Ground-state bootstrap of coupled anharmonic modes

On the whole of ℝ², with ħ = 1, H = ½(p_x² + p_y²) + V and
  V = 0.5x² + 0.25x⁴ − 0.5y² + 0.5y⁴ − 0.5xy − 0.5xy².
Bound the ground energy E₀ on both sides.

Bounds, including derived ones, are rounded outwards (lower ones down, upper ones up). Widths, growth factors and percentages come from the printed numbers, and keep two significant digits.

The partial derivatives of V are
  V_x = x³ − 0.5y² + x − 0.5y
  V_y = 2y³ − xy − 0.5x − y
Stationarity, ⟨[H, O]⟩ = 0, gives
  O = xp_x: ⟨p_x²⟩ = ⟨x⁴⟩ − 0.5⟨xy²⟩ + ⟨x²⟩ − 0.5⟨xy⟩
  O = yp_y: ⟨p_y²⟩ = 2⟨y⁴⟩ − ⟨xy²⟩ − 0.5⟨xy⟩ − ⟨y²⟩
  O = p_x: ⟨x³⟩ − 0.5⟨y²⟩ + ⟨x⟩ − 0.5⟨y⟩ = 0
  O = p_y: 2⟨y³⟩ − ⟨xy⟩ − 0.5⟨x⟩ − ⟨y⟩ = 0
So E₀ = ⟨ε⟩, with ε = 0.75x⁴ + 1.5y⁴ − 1.25xy² + x² − xy − y².

Every state has ⟨O†O⟩ ≥ 0, and the ground state also has ⟨O†[H, O]⟩ ≥ 0, as O cannot lower its energy. For O = ∂_x + W, with a polynomial W, these are ⟨P⟩ ≥ 0 and ⟨N⟩ ≥ 0, where
  P = xV_x + W² − W_x, N = ½V_xx − 2WV_x + 0.5|∇W|², and likewise in the other variables.

From below:
  O = ∂_x + 1.1x − 0.2y + 0.2x² − 0.4y²: P₁ = 1.04x⁴ − 0.16x²y² + 0.16y⁴ + 0.44x³ − 0.08x²y − 1.38xy² + 0.16y³ + 2.21x² − 0.94xy + 0.04y² − 0.4x − 1.1
  O = ∂_y − 0.1 − 0.3x + 0.7y + 0.1x² + 0.1y²: P₂ = 0.01x⁴ + 0.02x²y² + 2.01y⁴ − 0.06x³ + 0.14x²y − 1.06xy² + 0.14y³ + 0.07x² − 0.92xy − 0.53y² + 0.06x − 0.34y − 0.69
  ε − 0.5P₁ − 0.5P₂ = 0.225x⁴ + 0.07x²y² + 0.415y⁴ − 0.19x³ − 0.03x²y − 0.03xy² − 0.15y³ − 0.14x² − 0.07xy − 0.755y² + 0.17x + 0.17y + 0.895
This equals 0.42 + vᵀGv, where the positive pivots of G's Gaussian elimination show that it is a sum of squares:
  v = (y², x², y, x, 1), G = [0.415, 0.035, −0.075, −0.015, −0.4; 0.035, 0.225, −0.015, −0.095, −0.15; −0.075, −0.015, 0.045, −0.035, 0.085; −0.015, −0.095, −0.035, 0.16, 0.085; −0.4, −0.15, 0.085, 0.085, 0.475], pivots ≈ 0.42, 0.22, 0.031, 0.065, 0.010
Hence E₀ ≥ 0.42.

From above:
  O = ∂_x + 1.8x − 0.1y: N₃ = −3.6x⁴ + 0.2x³y + 1.8xy² − 0.1y³ − 2.1x² + 2xy − 0.1y² + 2.125
  O = ∂_y − 0.1x + 2.5y: N₄ = 0.4xy³ − 10y⁴ − 0.2x²y + 5xy² − 0.1x² + 2.3xy + 8y² − 0.5x + 2.63
  −ε − 0.28N₃ − 0.16N₄ − 0.02V_x − 0.02V_y = 0.258x⁴ − 0.056x³y − 0.064xy³ + 0.1y⁴ − 0.02x³ + 0.032x²y − 0.054xy² − 0.012y³ − 0.396x² + 0.092xy − 0.242y² + 0.07x + 0.03y − 1.0158
This equals −1.4 + vᵀGv:
  v = (y², xy, x², y, x, 1), G = [0.1, −0.032, −0.0123, −0.006, −0.0235, −0.127; −0.032, 0.0246, −0.028, −0.0035, 0.0153, 0.0568; −0.0123, −0.028, 0.258, 0.0007, −0.01, −0.21; −0.006, −0.0035, 0.0007, 0.012, −0.0108, 0.015; −0.0235, 0.0153, −0.01, −0.0108, 0.024, 0.035; −0.127, 0.0568, −0.21, 0.015, 0.035, 0.3842], pivots ≈ 0.10, 0.014, 0.19, 0.0088, 0.0050, 0.0097
Hence E₀ ≤ 1.4.

Give weight 1 to x and y and weight 2 to each momentum. Both conditions, for all O up to a total weight, and stationarity, for products of two such O, form a semidefinite program in the moments. Its least and greatest ⟨H⟩ bound E₀, and its duals are checked exactly. The width between the bounds is relative to the zero-point energy, E₀ − min V ≈ 1.30.

constraints | free moments | lower | upper | width | seconds
⟨V⟩ with position moments only | 14 | −0.3955 | none | — | 0.02
weight 2, without ⟨O†[H, O]⟩ ≥ 0 | 11 | 0.53 | none | — | 0.03
weight 2 (8 operators) | 17 | 0.53 | 1.31 | 0.60 | 0.03
weight 3 (16 operators) | 35 | 0.8997 | 0.978 | 0.060 | 0.1
weight 4 (30 operators) | 52 | 0.906541 | 0.9087 | 0.0017 | 0.6
weight 5 (50 operators) | 85 | 0.90659067 | 0.9065989 | 6.3×10⁻⁶ | 3
weight 6 (80 operators) | 115 | 0.90659088 | 0.90659094 | 4.6×10⁻⁸ | 13

Trial states give E₀ ≤ 0.935 (Hartree product) and E₀ ≤ 0.90659089 (44 oscillator states a variable). The bootstrap's upper bound passes the first at weight 4.

With constraints left out at weight 4, each bound's distance from the opposite end of the best interval, [0.90659088, 0.90659089], grows by the factor in brackets:

restriction | lower | upper
no product of two momenta | 0.90608 (×10) | 0.9094 (×1.3)
⟨O†[H, O]⟩ ≥ 0 only to weight 3, stationarity kept | 0.9000 (×130) | 0.976 (×33)
⟨O†O⟩ only to weight 3 | 0.9023 (×86) | 0.942 (×17)
no O of weight 4 acts on x | 0.90588 (×14) | 0.918 (×5.4)
no O of weight 4 acts on y | 0.9008 (×120) | 0.965 (×28)

The same constraints bound other means. The further columns are uncertified.

mean of | certified at weight 4 | a loose optimum at weight 2, without ⟨O†[H, O]⟩ ≥ 0 | Hartree product state
x | [0.1450, 0.1471] | 0.19 | 0.13
y | [0.1009, 0.1064] | 0.079 | 0.058
x² | [0.39111, 0.39189] | 0.50 | 0.37
y² | [0.4938, 0.4985] | 0.85 | 0.47
xy | [0.0941, 0.0959] | 0.23 | 0.0077
x⁴ | [0.4254, 0.4268] | 0.32 | 0.38
p_x² | [0.71212, 0.71253] | 0.61 | 0.72

The covariance of x and y is in [0.0784, 0.0813], so they are correlated. The variance of y is at least 0.482, so the dipole sum rule makes its polarizability at least 4 × 0.482² ≥ 0.929. A Gaussian with variances 0.35 and 0.42, centred at (0.11, 0.04), gives E₀ ≤ 0.9646, above the best upper bound by 4.5% of the zero-point energy.